Weighted cluster bounds for the Emery model on the CuO₂ plane

Spin-½ holes move on an infinite two-dimensional lattice with sites A, B and C in each cell. A is copper, and the rest oxygen. Each cell's bonds, with the far end's cell offset in brackets, are A–B, A–C, B–A(1,0), C–A(0,1). Coordination numbers are 4 for A, and 2 for B and C.

  H = −Σ_bonds t T_ij + Σ_sites [U d_i + ε n_i],

with T_ij = Σ_σ (c†_iσ c_jσ + h.c.), n_i = n_i↑ + n_i↓ and d_i = n_i↑ n_i↓. Here t = 1; U = 10, ε = 0 on A; U = 3, ε = 2 on B and C. There are n = 4/9 holes per site, or 4/3 per cell, and e is the ground-state energy per site. How well do clusters of 2 to 8 sites, and stars, bound e from below?

Bounds are rounded outwards (lower ones down, upper ones up), and levels are rounded down unless marked “about”. Unless stated otherwise, gaps and percentages come from the printed numbers.

Single bonds. Sharing each site's terms equally among its bonds writes H − μ Σ n_i, with μ = 0.5, as a sum of two-site operators h.
  4 per cell (1 = A, 2 = B): h = −T_12 + 2.5 d_1 + 1.5 d_2 − 0.125 n_1 + 0.75 n_2. Its covalent and two ionic singlets form [[0.625, −√2, −√2], [−√2, 2.25, 0], [−√2, 0, 3]]. With N = 0 to 4 holes the lowest levels are 0, 0.3125 − 0.0625√305 ≥ −0.7791, −0.6232, 2.9375 − 0.0625√257 ≥ 1.9355 and 5.25.
A cell has ⟨Σ n_i⟩ = 4/3, so e ≥ [4 × (−0.7791) + 0.5 × 4/3]/3 ≥ −0.8166.

Stars. Give each site its own terms, with μ = 1, and half of each of its bonds. Its neighbours then enter through a single orbital 2, with hopping ½√(Σt²).
  A: Σt² = 4 × 1², so h = −T_12 + 10 d_1 − n_1, with lowest levels 0, −0.5 − 0.5√5 ≥ −1.6181, −2.1344, 3.5 − 0.5√85 ≥ −1.1098 and 8 for N = 0 to 4.
  B and C: Σt² = 2 × 1², so h = −√0.5 T_12 + 3 d_1 + n_1, with lowest levels 0, 0.5 − 0.5√3 ≥ −0.3661, −0.6697, 3 − 1.5√2 ≥ 0.8786 and 5 for N = 0 to 4.
So e ≥ [−2.1344 + 2 × (−0.6697) + 1 × 4/3]/3 ≥ −0.7135.

Upper bounds come from trial states. Uncorrelated sites, filled at random so as to minimize just the on-site terms, have energy 2/9. A Hartree–Fock state in a doubled cell (local spins up to 0.33, a net spin of 0.03 per site, densities that differ by up to 0.06 on equivalent sites) gives e ≤ −0.2470. Separate strips holding 11/12 of the bonds, in matrix-product states of bond dimension 120, give e ≤ −0.3157. A gap is the distance from a lower bound to −0.3157, relative to the energy 2/9 + 0.3157 ≈ 0.5379 gained over the uncorrelated sites.

Anderson's clusters. Averaging a ground state over the lattice's symmetries keeps its energy and gives equivalent terms equal means. The equivalent sites are B ~ C. So if a cluster operator h has the same total coefficient, for each type of term, as one cell of H − μ Σ n_i, then 3e − (4/3)μ = ⟨h⟩, which is at least the lowest level λ of h over all sectors of particle number and Sᶻ. Each bound has its own best μ, and a cluster's means refer to a mixture of the lowest states of h with the right density. The table gives the lower bound on e when each total is shared equally, and when the shares are optimized. Sites are named by position, so B10 is site B of cell (1,0).
row | sites | shape | bonds | largest sector | equal weights | optimized | gap | seconds
(a) | A00 B00 C00 | path | 2 | 9 | −0.6327 | −0.6327 | 59% | <0.1
(b) | A00 B00 A10 | path | 2 | 9 | −0.6451 | −0.6451 | 61% | <0.1
(c) | B01 C10 A11 B11 | star | 3 | 36 | −0.5802 | −0.5802 | 49% | <0.1
(d) | A00 B00 C00 A01 | path | 3 | 36 | −0.6787 | −0.6124 | 55% | <0.1
(e) | B01 C10 A11 B11 C11 | star | 4 | 100 | −0.5631 | −0.5631 | 46% | <0.1
(f) | A01 B01 C10 A11 B11 C11 | tree | 5 | 400 | −0.5658 | −0.4895 | 32% | 0.3
(g) | B00 B01 A10 B10 C10 A11 B11 | tree | 6 | 1225 | −0.5390 | −0.4970 | 34% | 0.8
(h) | A01 B01 A10 C10 A11 B11 C11 | tree | 6 | 1225 | −0.5569 | −0.4624 | 27% | 0.9
(i) | A00 B00 C00 A01 B01 A10 C10 A11 | 8-ring | 8 | 4900 | −0.4966 | −0.4966 | 34% | 2
(j) | A01 B01 A10 C10 A11 B11 C11 A12 | tree | 7 | 4900 | −0.5461 | −0.4479 | 25% | 8
With equal weights (d), (f) and (j) each lose to some smaller cluster. Optimized, (f) with 6 sites beats every equal-weight row. At equal size, optimized (j) beats (i) despite having fewer bonds.

Number the sites as listed, from 1. Row (d) has bonds 12 13 34. Its optimized weights, at μ = 0.72, round to
  h = −1.11 T_12 − 1.97 T_13 − 0.92 T_34 + 8.9 d_1 + 1.1 d_4 + 1.3 d_2 + 4.7 d_3 + 0.31 n_2 + 2.25 n_3 − 0.45 n_1 − 0.27 n_4.
With 0, 1, 2, … holes the lowest levels are about 0.00, −2.01, −2.797, −2.794, −2.30, −0.32, 2.16, 9.74, 19.68. The proved minimum gives e ≥ [−2.7971 + 0.72 × 4/3]/3 ≥ −0.6124.

Row (f) has bonds 12 24 34 45 46. Its optimized weights, at μ = 0.69, round to
  h = −0.82 T_12 − 1.43 T_24 − 1.75(T_34 + T_45 + T_46)/3 + 0.93 d_1 + 9.07 d_4 + 3.74 d_2 + 2.26(d_3 + d_5 + d_6)/3 + 1.81 n_2 + 0.81(n_3 + n_5 + n_6)/3 + 0.07 n_1 − 0.76 n_4.
The levels are about 0.00, −1.86, −2.390, −2.387, −2.05, −1.69, −1.15, −0.20, 0.76, 2.42, 4.63, 10.82, 19.86. The proved minimum gives e ≥ [−2.3900 + 0.69 × 4/3]/3 = −0.4900. A separate certificate, not shown, has less rounded coefficients, and its own minimum over all particle numbers gives −0.4895.

Row (h) has bonds 12 25 34 45 56 57. In its certificate, at μ = 0.78, h is the sum over rows of the coefficient times the average of the operators.
operators | equal share | mean at equal shares (uncertified) | optimized coefficient, rounded
T_ij, total −4:
  T_12, T_34 | 1/3 | 0.86 | −0.97
  T_25, T_45 | 1/3 | 0.80 | −2.08
  T_56, T_57 | 1/3 | 0.73 | −0.95
d_i on A, total 10:
  d_1, d_3 | 2/3 | 0.01 | 1.09
  d_5 | 1/3 | 0.07 | 8.91
d_i on B and C, total 6:
  d_2, d_4 | 1/2 | 0.02 | 4.93
  d_6, d_7 | 1/2 | 0.004 | 1.07
n_i on B and C, total 2.44:
  n_2, n_4 | 1/2 | 0.39 | 2.16
  n_6, n_7 | 1/2 | 0.19 | 0.28
n_i on A, total −0.78:
  n_1, n_3 | 2/3 | 0.74 | 0.03
  n_5 | 1/3 | 0.78 | −0.81
The levels are about 0.00, −1.82, −2.30, −2.427, −2.428, −2.23, −2.00, −1.65, −1.05, −0.12, 0.97, 2.80, 6.16, 10.73, 19.32. The proved minimum gives e ≥ [−2.4278 + 0.78 × 4/3]/3 = −0.4626. A separate certificate with less rounded coefficients gives −0.4624. Equal weights let ⟨n_2⟩ exceed ⟨n_6⟩ by 0.20, and the optimum brings both to about 0.30.

Reweighting (h) gains 0.0945, or 39% of its gap at equal weights. By the unrounded bounds of separate runs, reweighting only d_i gives 40% of that gain, only n_i gives 18% and only T_ij gives 3%. Reweighting all but d_i gives 39%, all but n_i gives 67% and all but T_ij gives 70%.

The gap 0.1467 of (h) splits among the terms of H by the difference of their uncertified means:
term | coefficient per site | mean in the bound | in the best trial state | part of the gap
T_ij | −4/3 | 0.71552 | 0.59186 | 0.1649
d_i on A | 10/3 | 0.02351 | 0.02210 | −0.0047
d_i on B and C | 2 | 0.00967 | 0.00935 | −0.0006
n_i on B and C | 4/3 | 0.29548 | 0.28580 | −0.0129

Result: −0.4479 ≤ e ≤ −0.3157, a gap of 25%. The lower bound comes from row (j), by a separate certificate that is not shown. The best mean-field energy found, −0.2470, is too high by 0.0687 to 0.2009.